Weighted Anderson clusters for a spin-1 Heisenberg strip with three sites and one pentagon per cell

Each cell n ∈ ℤ has spins aₙ, bₙ and cₙ of length 1 (ħ = 1), and

H = Σₙ [aₙ·bₙ + aₙ·cₙ + cₙ·aₙ₊₁ + bₙ·bₙ₊₁].

Bound the ground-state energy per cell, e, by sharing each coupling among its copies in a finite cluster, equally and then optimally.

Gaps come from the printed, rounded bounds.

If the translates of K add up to H, then e is at least K's lowest level. All bounds are verified and rounded outwards. On the consecutive sites b₁, c₁, a₂, b₂, c₂, a₃ (written b₁…a₃), equal shares give

K = a₂·b₂ + a₂·c₂ + (1/2) (c₁·a₂ + c₂·a₃) + b₁·b₂.

The lowest sectors of K begin at −5.674 for total spin 0 (15 multiplets), −5.499 for 1 (36), −5.060 for 2 (40) and −4.113 for 3 (29). So e ≥ −5.674.

The lowest multiplet has ⟨c₁·a₂⟩ = −1.33 and ⟨c₂·a₃⟩ = −1.55. To first order, moving part of a positive coupling to a copy with a higher mean raises the level. Optimizing and rounding gives

K = a₂·b₂ + a₂·c₂ + c₁·a₂ + b₁·b₂.

The lowest sectors of K begin at −5.602 for total spin 0, −5.602 for 1, −5.602 for 2 and −4.890 for 3. So e ≥ −5.602. These shares leave a₃ out altogether.

Matrix-product states of bond dimension χ give e ≤ −4.035 (χ = 2), −4.332 (χ = 4), −4.388 (χ = 8), −4.426 (χ = 16), −4.438 (χ = 32) and −4.439 (χ = 48). For 8 of the 12 clusters tried, picked by their results, the table has the lower bound with equal shares, that level's total spin, and the bound with optimized shares. A gap is the distance to −4.439 as a fraction of |e| ≈ 4.439.

cluster | spins | states | equal shares | total spin | gap | optimized | gap | time
a₁…b₂ | 5 | 243 | −5.243 | 0 | 18% | −5.243 | 18% | 0.02 s
a₁…c₂ | 6 | 729 | −5.129 | 0 | 16% | −5.122 | 15% | 0.06 s
b₁…a₃ | 6 | 729 | −5.674 | 0 | 28% | −5.602 | 26% | 0.05 s
c₁…b₃ | 6 | 729 | −5.129 | 0 | 16% | −5.122 | 15% | 0.06 s
b₁…b₃ | 7 | 2187 | −5.045 | 0 | 14% | −4.936 | 11% | 0.1 s
a₁…b₃ | 8 | 6561 | −5.071 | 0 | 14% | −4.770 | 7.5% | 0.2 s
b₁…c₃ | 8 | 6561 | −4.879 | 2 | 9.9% | −4.775 | 7.6% | 0.2 s
a₁…c₃ | 9 | 19683 | −4.922 | 1 | 11% | −4.729 | 6.5% | 1 s

So −4.729 ≤ e ≤ −4.439. The lower bound comes from the row a₁…c₃, whose shares are listed below. The cluster b₁…a₃, which cuts a₁·b₁, a₁·c₁, b₀·b₁ on the left and a₃·b₃, a₃·c₃, b₂·b₃ on the right, leaves an optimized gap of 1.163, which is 1.7 times the 0.683 of a₁…c₂, which cuts c₀·a₁, b₀·b₁ on the left and c₂·a₃, b₂·b₃ on the right. On b₁…b₃ optimizing gains 0.109. With the rest kept equal, reweighting aₙ·bₙ alone recovers 68% of the unrounded gain; cₙ·aₙ₊₁ alone, 11%; bₙ·bₙ₊₁ alone, 18% (separate gains need not add up).

On a₁…c₃, the rounded shares below, listed from left to right, prove e ≥ −4.729. At the optimum, some state of the lowest level gives all copies of a term one mean. The means are uncertified.

term | copies' means at equal shares | new shares | common mean at the optimum | trial state
aₙ·bₙ | −1.32, 0.04, −0.96 | 0.11, 0.59, 0.3 | −0.725 | −0.620
aₙ·cₙ | −1.20, −1.28, −1.34 | 0.27, 0.51, 0.22 | −1.282 | −1.287
cₙ·aₙ₊₁ | −1.55, −1.35 | 0.44, 0.56 | −1.347 | −1.286
bₙ·bₙ₊₁ | −1.41, −1.50 | 0.45, 0.55 | −1.375 | −1.247

With coupling J on bₙ·bₙ₊₁, the cluster b₁…a₃ has these rounded best shares. The upper bounds use χ ≤ 16.

J | equal-share bound | shares of cₙ·aₙ₊₁ | e ≥ | e ≤
0.25 | −4.471 | 1, 0 | −4.360 | −3.720
0.5 | −4.850 | 1, 0 | −4.754 | −3.878
1.5 | −6.553 | 1, 0 | −6.499 | −5.062
2 | −7.466 | 1, 0 | −7.424 | −5.721